A ground-state bootstrap for the Kitaev chain in a field

Each cell n ∈ ℤ has two spins ½, with Pauli matrices (Xₙ, Yₙ, Zₙ) and (X′ₙ, Y′ₙ, Z′ₙ), and

H = Σₙ [−XₙX′ₙ − 2 Y′ₙYₙ₊₁ − 1.5 (Zₙ + Z′ₙ)].

Without a trial state, bound ⟨YₙYₙ₊₁⟩ and the energy per cell, e, in every translation-invariant ground state.

Bounds are rounded outwards (lower ones down, upper ones up). Widths and percentages come from the printed bounds.

A ground state is stationary and no local operator A can lower its energy, so ⟨[H, A]⟩ = 0 and ⟨A†[H, A]⟩ ≥ 0. For example,

[H, Xₙ] = 2i(−1.5Yₙ + 2Y′ₙ₋₁Zₙ),
[H, Zₙ] = 2i(−2Y′ₙ₋₁Xₙ + YₙX′ₙ),
[H, X′ₙ] = 2i(−1.5Y′ₙ + 2Z′ₙYₙ₊₁),
[H, Z′ₙ] = 2i(XₙY′ₙ − 2X′ₙYₙ₊₁).

A semidefinite program over locally translation-invariant density matrices on four spins (ordered 1, 1′, 2, …) gives only ⟨YₙYₙ₊₁⟩ ≥ −1. Each line adds one equation, or the real part of one inequality, rescaled and with its strings translated to the origin. It was picked for its gain and brevity, from up to 12 violated ones tried at that step. Its value at the previous optimum and the program's new bound follow.
- A = 2X₂ + 2iY₂ − iY′₁Z₂: ⟨32Z₁ + 3Z′₁ + 12X₁X′₁ + 6X′₁X₂ + 26Y′₁Y₂ − 4X₁Z′₁X₂⟩ ≥ 40 (was 0.00), and now ⟨YₙYₙ₊₁⟩ ≥ −0.805.
- A = X′₁Y′₂: ⟨3X′₁X′₂ − 3Y′₁Y′₂ − 2X′₁X₂Z′₂ + 4Z′₁Y₂Y′₂⟩ = 0 (was 4.26), and now ⟨YₙYₙ₊₁⟩ ≥ −0.660.
- A = 2X′₁ + 2iY′₁ + Z′₁X₂: ⟨5Z₁ − 24Z′₁ − 10X₁X′₁ + 6X′₁X₂ − 10Y′₁Y₂ − 8X₁X₂ + 4X₁Z′₁X₂⟩ ≤ −24 (was −9.01), and now ⟨YₙYₙ₊₁⟩ ≥ −0.589.
- A = Y₁Z′₁X₂: ⟨X₁Z′₁X₂ − Y₁Z′₁Y₂⟩ = 0 (was 0.58), and now ⟨YₙYₙ₊₁⟩ ≥ −0.383.

Starting afresh from ⟨YₙYₙ₊₁⟩ ≤ 1:
- A = Y₁X₂: ⟨3X₁X₂ − 3Y₁Y₂ + 4Y₁Y′₁Z₂ − 2Z₁X′₁X₂⟩ = 0 (was −3.00), and still ⟨YₙYₙ₊₁⟩ ≤ 1.
- A = 2Z′₁ + X₁X′₁ + 2iY₁X′₁: ⟨15Z₁ + 11Z′₁ + 10X₁X′₁ + 6Y₁Y′₁ + 4Z₁Z′₁ + 40Y′₁Y₂ − 32Y₁Y₂ − 16Z₁Y′₁Y₂ − 8Y′₁Z₂Y′₂⟩ ≥ 12 (was −32.00), and now ⟨YₙYₙ₊₁⟩ ≤ 0.892.
- A = X₁ + 2iY₁: ⟨15Z₁ + 8X₁X′₁ + 4Y′₁Y₂⟩ ≥ 12 (was 5.18), and now ⟨YₙYₙ₊₁⟩ ≤ 0.749.
- A = 2X′₁ + 2iY′₁ + Z′₁X₂: ⟨5Z₁ − 24Z′₁ − 10X₁X′₁ + 6X′₁X₂ − 10Y′₁Y₂ − 8X₁X₂ + 4X₁Z′₁X₂⟩ ≤ −24 (was −8.07), and now ⟨YₙYₙ₊₁⟩ ≤ 0.619.

Starting afresh from e ≤ 3.742:
- A = X′₁X₂ + 2iY′₁X₂ − Y′₁Y₂: ⟨6Z₁ + 6Z′₁ + 3X₁X′₁ + 4Y′₁Y₂ − 6Z′₁Z₂ − 2X₁X′₁Z₂⟩ ≥ 6 (was −18.56), and now e ≤ 0.202.
- A = 2X₂ + iY₂ + Z′₁X₂: ⟨9Z₁ − 3Z′₁ + 2X₁X′₁ + 8Y′₁Y₂ + 6Z′₁Z₂⟩ ≥ 6 (was −15.91), and now e ≤ 0.029.
- A = X′₁ + 2iY′₁ + X′₁Z₂: ⟨6Z₁ − 9Z′₁ − 5X₁X′₁ − 2Y′₁Y₂ − 3Z′₁Z₂⟩ ≤ −6 (was 18.19), and now e ≤ −2.097.

The state may be averaged over complex conjugation and over the Pauli strings that commute with H, which settles many equations. With the remaining ones that fit the window (for single strings A within it), and the inequalities of all A on k adjacent spins, the bounds are as follows. Widths are those of e, relative to the estimate |e| ≈ 3.72218 from the trial state below.

spins | k | equations | ⟨YₙYₙ₊₁⟩ | e | width / |e| | time
3 | 1 | 4 | −0.514 to 0.625 | −3.798 to −2.999 | 21% | 0.08 s
4 | 2 | 12 | −0.178 to 0.137 | −3.742 to −3.607 | 3.6% | 0.1 s
5 | 3 | 64 | −0.082 to −0.064 | −3.7237 to −3.7205 | 0.086% | 1 s
6 | 3 | 240 | −0.082 to −0.064 | −3.7237 to −3.7205 | 0.086% | 17 s

A matrix-product state of bond dimension 16 has ⟨YₙYₙ₊₁⟩ = −0.0728 and proves e ≤ −3.72218. On five spins:

conditions | ⟨YₙYₙ₊₁⟩
equations only | −0.726 to 0.732
equations, k = 1 | −0.439 to 0.450
equations, k = 2 | −0.123 to 0.002
equations, k = 3 | −0.082 to −0.064
e ≤ −3.72218 only | −0.128 to −0.034
equations, k = 3, e ≤ −3.72218 | −0.082 to −0.070

The interval from commutators, of width 0.018, is 5.2 times narrower than the one from the trial energy, of width 0.094. On five spins positivity alone gives e ≥ −3.7237, and commutators add nothing to these digits. Without a trial state, the best bounds are −0.082 ≤ ⟨YₙYₙ₊₁⟩ ≤ −0.064 and −3.7237 ≤ e ≤ −3.7205. They come from the first table's row for six spins. The programs' certificates are not printed.